Freezing one spin at a time: a lower bound for the dication of [6]dendralene in the Hubbard model

The neutral parent is C₁₂H₁₄, with the SMILES C=CC(=C)C(=C)C(=C)C(=C)C=C. Its 12 carbons, numbered in that order, have one π orbital each, and the 11 bonds are 1–2–3–4, 5–6, 7–8, 9–10, 11–12, 3–5, 5–7, 7–9 and 9–11. The Hamiltonian is H = −t Σ hᵢⱼ + U Σ nᵢ↑nᵢ↓, where hᵢⱼ = Σσ (c†ᵢσ cⱼσ + h.c.) hops along a bond. Here t = 1 and U = 1, so energies are in units of t.

We bound E₀, the lowest energy of this finite lattice model with 10 π electrons, from below using only 12×12 matrices.

Bounds are rounded outwards (lower ones down, upper ones up), unless marked “about”. Gaps and percentages come from the printed numbers.

The Hückel levels are ±2.247, ±1.802, ±1.247, ±0.802, ±0.555 and ±0.445, so 10 free electrons close a shell below a gap of 0.110. Minimizing the one-body part and the interaction separately gives about −13.31. From above, the best determinant found, which breaks spin symmetry with |n↑ − n↓| up to 0.42, gives −11.224 and a Lanczos vector of spin 0 over 627,264 determinants gives E₀ ≤ −11.431, a correlation energy of 0.207.

Every multiplet has a state with five electrons of each spin. Write H = H↑ + H↓, where H↑ has the up spins' one-body terms and half of the interaction. The down electrons don't move in H↑ (a Falicov–Kimball model), so its minimum is found by freezing them on five atoms, raising those by 0.5, and filling the lowest five levels. H↓ has the same minimum. There are 792 patterns, in 396 symmetry classes, and all were bounded in interval arithmetic in 0.03 s. These are the lowest eight and the highest two. A bond is cut if just one of its ends holds a frozen electron.

frozen on | equivalent patterns | bonds cut | moving electrons there | energy ≥
{1, 4, 6, 8, 10} | 2 | 5 | 1.31 | −5.9027
{4, 5, 6, 8, 10} | 2 | 5 | 1.32 | −5.8998
{2, 4, 6, 8, 10} | 2 | 6 | 1.29 | −5.8983
{1, 4, 6, 8, 12} | 2 | 5 | 1.27 | −5.8950
{1, 6, 7, 8, 10} | 2 | 5 | 1.28 | −5.8899
{1, 3, 4, 6, 8} | 2 | 5 | 1.33 | −5.8898
{1, 4, 5, 6, 8} | 2 | 5 | 1.34 | −5.8887
{1, 3, 4, 6, 10} | 2 | 5 | 1.24 | −5.8860
{2, 3, 5, 7, 9} | 2 | 6 | 1.98 | −5.5716
{2, 3, 5, 9, 11} | 2 | 7 | 1.97 | −5.5655

With {1, 4, 6, 8, 10} frozen, the filled levels are −2.180, −1.721, −1.133, −0.615 and −0.253, and the next is −0.057. Before rounding, the filled levels add up to the table's first energy, so E₀ ≥ 2×(−5.9027) = −11.8054. That closes 80% of the distance from −13.31 to the upper bound and leaves 181% of the correlation energy.

Nothing yet makes the frozen and the moving electrons share one density, as the two spins do at Sᶻ = 0 in any multiplet. Adding Σ wᵢ(nᵢ↑ − nᵢ↓) to H↑ and subtracting it from H↓ leaves H unchanged, and keeps the halves mirror images. A moving electron now pays wᵢ and a frozen one −wᵢ. The table gives mean densities per spin and atom for the pattern above, each rounded on its own, and tuned values of w, with w₁ = 0.

equivalent atoms | frozen | moving | trial state | w
1, 12 | 1/2 | 0.44 | 0.43 | 0
2, 11 | 0 | 0.53 | 0.47 | 0.02
3, 9 | 0 | 0.54 | 0.44 | 0.02
4, 10 | 1 | 0.27 | 0.36 | −0.09
5, 7 | 0 | 0.51 | 0.45 | 0.02
6, 8 | 1 | 0.21 | 0.35 | −0.05

lowest patterns now | bonds cut | filled levels' sum ≥ | Σw over the pattern | energy ≥
{3, 5, 6, 8, 9} | 7 | −5.8544 | −0.04 | −5.8144
{2, 5, 6, 8, 9} | 8 | −5.8524 | −0.04 | −5.8124
{3, 5, 6, 7, 8} | 3 | −5.8515 | −0.04 | −5.8115
{1, 3, 6, 7, 8} | 7 | −5.8701 | −0.06 | −5.8101
{2, 5, 6, 7, 8} | 4 | −5.8493 | −0.04 | −5.8093
{2, 3, 6, 7, 8} | 6 | −5.8478 | −0.04 | −5.8078

So E₀ ≥ 2×(−5.8144) = −11.6288, and the gap shrinks by 47%, to 96% of the correlation energy. For other U and electron numbers N the same steps give:

U | N | a lowest pattern at w = 0 | bonds cut | E₀ ≥ | with tuned w | E₀ ≤ (determinant)
−4 | 10 | {1, 3, 6, 7, 11} | 10 | −26.777 | −26.706 | −24.691
0.5 | 10 | {1, 4, 6, 8, 10} | 5 | −12.506 | −12.392 | −12.235
2 | 10 | {1, 3, 4, 6, 10} | 5 | −10.714 | −10.417 | −9.318
4 | 10 | {1, 4, 6, 8, 12} | 5 | −9.400 | −8.821 | −6.672
8 | 10 | {1, 4, 6, 8, 12} | 5 | −8.269 | −7.381 | −4.758
16 | 10 | {1, 2, 4, 8, 12} | 4 | −7.590 | −6.653 | −4.138
1 | 8 | {4, 6, 8, 10} | 4 | −11.592 | −11.048 | −10.738
1 | 12 | {1, 3, 6, 7, 10, 11} | 11 | −11.622 | −11.622 | −11.195